Finite-size gap criteria for a qutrit chain with a matrix-product ground state

On an infinite chain with the states |0⟩, |1⟩, |2⟩, Ω has amplitudes ⋯A(s₁)A(s₂)⋯, where
A(0) = [[1,1], [2,2]]
A(1) = [[0,1], [0,2]]
A(2) = [[2,0], [1,0]]
In H = Σhᵢ, each h projects 2 adjacent sites on the kernel of their density matrix in Ω. Bound the bulk gap Δ.

All bounds are rounded outwards (lower ones down, upper ones up). The percentage width comes from the printed bounds, as does the percentage after “at least”, which is rounded down.

The entries of A(s₁)A(s₂) give the 2-site states that occur in Ω:
(1,1): 3|00⟩ + 3|02⟩ + 2|10⟩ + |12⟩ + 2|20⟩ + 4|22⟩
(1,2): 3|00⟩ + 3|01⟩ + 2|10⟩ + 2|11⟩ + 2|20⟩ + 2|21⟩
(2,1): 6|00⟩ + 6|02⟩ + 4|10⟩ + 2|12⟩ + |20⟩ + 2|22⟩
(2,2): 6|00⟩ + 6|01⟩ + 4|10⟩ + 4|11⟩ + |20⟩ + |21⟩
They span 4 of 9 dimensions. Products of length 2 span all 2×2 matrices and 3 sites have exactly 4 zero-energy states. So on any longer stretch those differ only by their end indices, and Ω is the infinite chain's only one. The range of h is the orthogonal complement, spanned by these orthogonal vectors (squared norms in brackets):
φ₁ = |00⟩ − |01⟩ − |02⟩ (3); φ₂ = |10⟩ − |11⟩ − 2|12⟩ (6); φ₃ = 2|00⟩ + 2|01⟩ − 3|10⟩ − 3|11⟩ (26); φ₄ = |00⟩ − |01⟩ + 2|02⟩ − 3|10⟩ + 3|11⟩ − 3|12⟩ (33)
φ₅ = 2|20⟩ − 2|21⟩ − |22⟩ (9)

H² is H plus anticommutators, and only those of overlapping terms can be negative. Projectors obey {h₁,h₂} ≥ −c(h₁ + h₂), where c² is the largest eigenvalue x < 1 of h₁h₂. Its distinct blocks with such an x above 0, with the inner products of the unnormalized vectors:
On the 18 states connected to |000⟩ h₁ and h₂ have ranks 12 and 10; (363x − 190)(429x − 250)(x − 1)⁶ = 0; x = 250/429
φ₅|0⟩, φ₅|1⟩, φ₅|2⟩ against |2⟩φ₁, |2⟩φ₂, |2⟩φ₃, |2⟩φ₄, |2⟩φ₅: [[2,−2,10,8,−2], [−2,2,10,−8,2], [−2,4,0,10,1]]; (99x − 76)(117x − 100)(x − 1) = 0; x = 100/117
So c ≤ 0.925: H² ≥ (1 − 2c)H has coefficient −0.85 and fails.

Finite-size criteria. Let εₘ be the least nonzero level of m consecutive terms. Here ε₅ ≥ 0.0754, so for weights wⱼ the translates of (Σwⱼhⱼ)² sum to at least ε₅(Σwⱼ)²H/5, by Cauchy–Schwarz. That sum counts the products of terms n apart with weight qₙ = Σwⱼwⱼ₊ₙ. Compared with q₁H², it lacks only products of commuting terms, which are ≥ 0, and h² = h bounds its excess.
Knabe's flat weights: w = (1, 1, 1, 1, 1), q = (5, 4, 3, 2, 1), so 4H² + H ≥ (5²/5)·0.0754H, which is empty unless ε₅ > 1/5.
Gosset and Mozgunov's j(m + 1 − j): w = (5, 8, 9, 8, 5), q = (259, 224, 154, 80, 25), so 224H² + 35H ≥ (35²/5)·0.0754H, which is empty unless ε₅ > 1/7.

The transfer map E(X) = ΣA(s)XA(s)ᵀ is [[5,1,1,2], [4,2,2,4], [4,2,2,4], [5,4,4,8]] on X₁₁,X₁₂,X₂₁,X₂₂. From x²(x − 3)(x − 14) = 0 its top eigenvalue is λ = 14, with left eigenvector L = [[2,1], [1,2]] and right R = [[14,22], [22,41]]. The next in modulus is 3, so the correlation length is 0.649.

Upper bound. Superpose, with phases zˣ = e^(ikx), the states in which site x has B in place of A, where B(0) = e₁₁ + 2e₂₁, B(1) = 0, B(2) = 4e₁₁ + e₂₁ in matrix units eᵢⱼ. A term of H feels only the copies with B under it, and each φ with N ≠ 0 contributes:
φ | N = ⟨φ|BA + zAB⟩ | tr(N†LNR)/‖φ‖²
φ₁ | (−1−2z)e₁₁ + (−2−4z)e₂₁ | 980/3 + (784/3) cos k
φ₃ | 2e₁₁ + 4e₁₂ + 4e₂₁ + 8e₂₂ | 7448/13
φ₄ | (5+4z)e₁₁ + (10+8z)e₂₁ | 8036/33 + (7840/33) cos k
φ₅ | −4ze₁₁ − 2ze₂₁ | 784/9
The sum 1583288/1287 + (5488/11) cos k, over λ²tr(LR) = 30184, is the energy per site: 811/14157 at k = 0. Less their component 30/77 along Ω, copies 0,1,2,3 sites apart overlap by 0.212, 0.0809, 0.0193, 0.00414, and the Fourier sum of all overlaps is the squared norm per site, 0.4229. So Δ ≤ 0.136. The single mode Σₓe^(ikx)(Oₓ − ⟨O⟩)Ω with O = |2⟩⟨2| and k = 0 gives 0.223. Optimizing B on 1, 2, 3, 4, 5 sites (8, 24, 72, 216, 648 parameters, 3 s) gives Δ ≤ 0.1303, 0.1287, 0.1284, 0.1284, 0.1284 at k = 0.

The lower bounds from each length follow, but no length makes a finite-size criterion positive. A semidefinite program also finds a γ for which H² − γH splits into positive m-term pieces and positive distant products, so Δ ≥ γ.
m | largest matrix | εₘ ≥ | unknowns in the program | γ | seconds
2 | 18 | 0.0754 | 11 | 0.0881 | 0.03
3 | 54 | 0.0754 | 164 | 0.1185 | 0.09
4 | 162 | 0.0754 | 1703 | 0.1266 | 3
5 | 486 | 0.0754 | – | not run | 0.2

So 0.1266 ≤ Δ ≤ 0.1284, a width of 1.4% of the upper bound. The level ε₅ ≤ 0.0755, with 44, 49, 6, 1, <1% of its energy on successive terms, lies at least 40% below Δ: the ends put it inside the bulk gap.

Multiplying A(0) by t and rebuilding h gives these brackets, from γ on 4 terms and B on 4 sites:
t | correlation length | Δ
1/3 | 1.44 | 0.0233 to 0.0239
1/2 | 1.13 | 0.0464 to 0.0481
1 | 0.649 | 0.126 to 0.129
2 | 0.382 | 0.219 to 0.220
3 | 0.298 | 0.253 to 0.254